Casimir bounds for spins 1/2 and 1 on a triangle with a dangling site

Sites 1, 2, 3 have spin s = 1/2; site 4 has spin s = 1. H = Σ J Sᵢ·Sⱼ over 4 bonds:
J = 2 on 1–2, 1–3, 2–3
J = 1 on 3–4
Bound E₀, the lowest of its 24 energies, by splitting H into solvable pieces.

Bounds are rounded outwards (lower ones down, upper ones up). Gaps come from the printed bounds.

If H is a sum of pieces, E₀ is at least the sum of their lowest eigenvalues. S(A) sums the spins on the sites A, so S(A)² = Σ s(s+1) + 2Σ Sᵢ·Sⱼ. Two such spins of sizes a and b, coupled to c (written a ⊗ b → c), have S(A)·S(B) = [c(c+1) − a(a+1) − b(b+1)]/2. Images are under (1 2).

Minimizing each bond, E₀ ≥ −3×2×(1/2)×(1/2 + 1) − (1/2)×(1 + 1) = −5.5. That would need S₃·S(1,2,4) = −2×0.75 − 1 = −2.5, below its minimum −1.5.

A star is a site with some of its neighbours. A linear program shares the couplings among stars:
  S₃·S(1,2,4) ≥ −(1/2)×(2 + 1) = −1.5
  S₁·S(2,3) ≥ −(1/2)×(1 + 1) = −1; likewise S₂·S(1,3)
Pairs in several pieces get their full J: 2×1 = 2 on 1–2, 1–3 (and pairs equivalent by symmetry). So E₀ ≥ −1.5 − 2×1 = −3.5. No weights do better: ⟨Sᵢ·Sⱼ⟩ = −0.5 on 1–2, 1–3, 2–3, 3–4 obeys all such inequalities at this energy. But it makes S(1,2,3)² = 2.25 + 2×(−3×0.5) = −0.75, below its minimum 0.75.

Adding triangles:
  S(1,2,3)² ≥ (1/2)×(3/2) = 0.75
  S₃·S₄ ≥ −(1/2)×(1 + 1) = −1
Subtract the squares' s(s+1) terms, 3×0.75 = 2.25. So E₀ ≥ 0.75 − 1 − 2.25 = −2.5.

Any state's mean energy bounds E₀ from above. A collinear state with 3 down frustrates 1–2 and gives −3×0.5 + 0.5 = −1. In a coupled state Sᵢ acts as gᵢS(A) (projection theorem), with g = 1 at first. Joining A to B adds the energy K times the product S(A)·S(B), where K = Σ J gᵢgⱼ over the bonds between them:
  S₁ with S₂, 1/2 ⊗ 1/2 → 0: product (0 − 0.75 − 0.75)/2 = −0.75, K = 2, energy −1.5.
  S₃ with S₄, 1/2 ⊗ 1 → 1/2: product (0.75 − 0.75 − 2)/2 = −1, K = 1, energy −1.
So E₀ ≤ −1.5 − 1 = −2.5, with S = 1/2 carried by S(3,4).

method | certified E₀ | relative gap to −2.5000
4 bonds | ≥ −5.5000 | 120%
+ 6 stars | ≥ −3.5000 | 40%
+ 1 triangle | ≥ −2.5000 | 0
SDP, ⟨O†O⟩ ≥ 0 for O linear in the spins (4 moments, <0.1 s) | ≥ −3.4748 | 39%
SDP, O quadratic (8 moments, <0.1 s) | ≥ −2.50001 | <0.001%
collinear | ≤ −1.0000 | 60%
coupled | ≤ −2.5000 | 0

The bounds meet: E₀ = −2.5 exactly, and the coupled state minimizes every piece of the last split at once.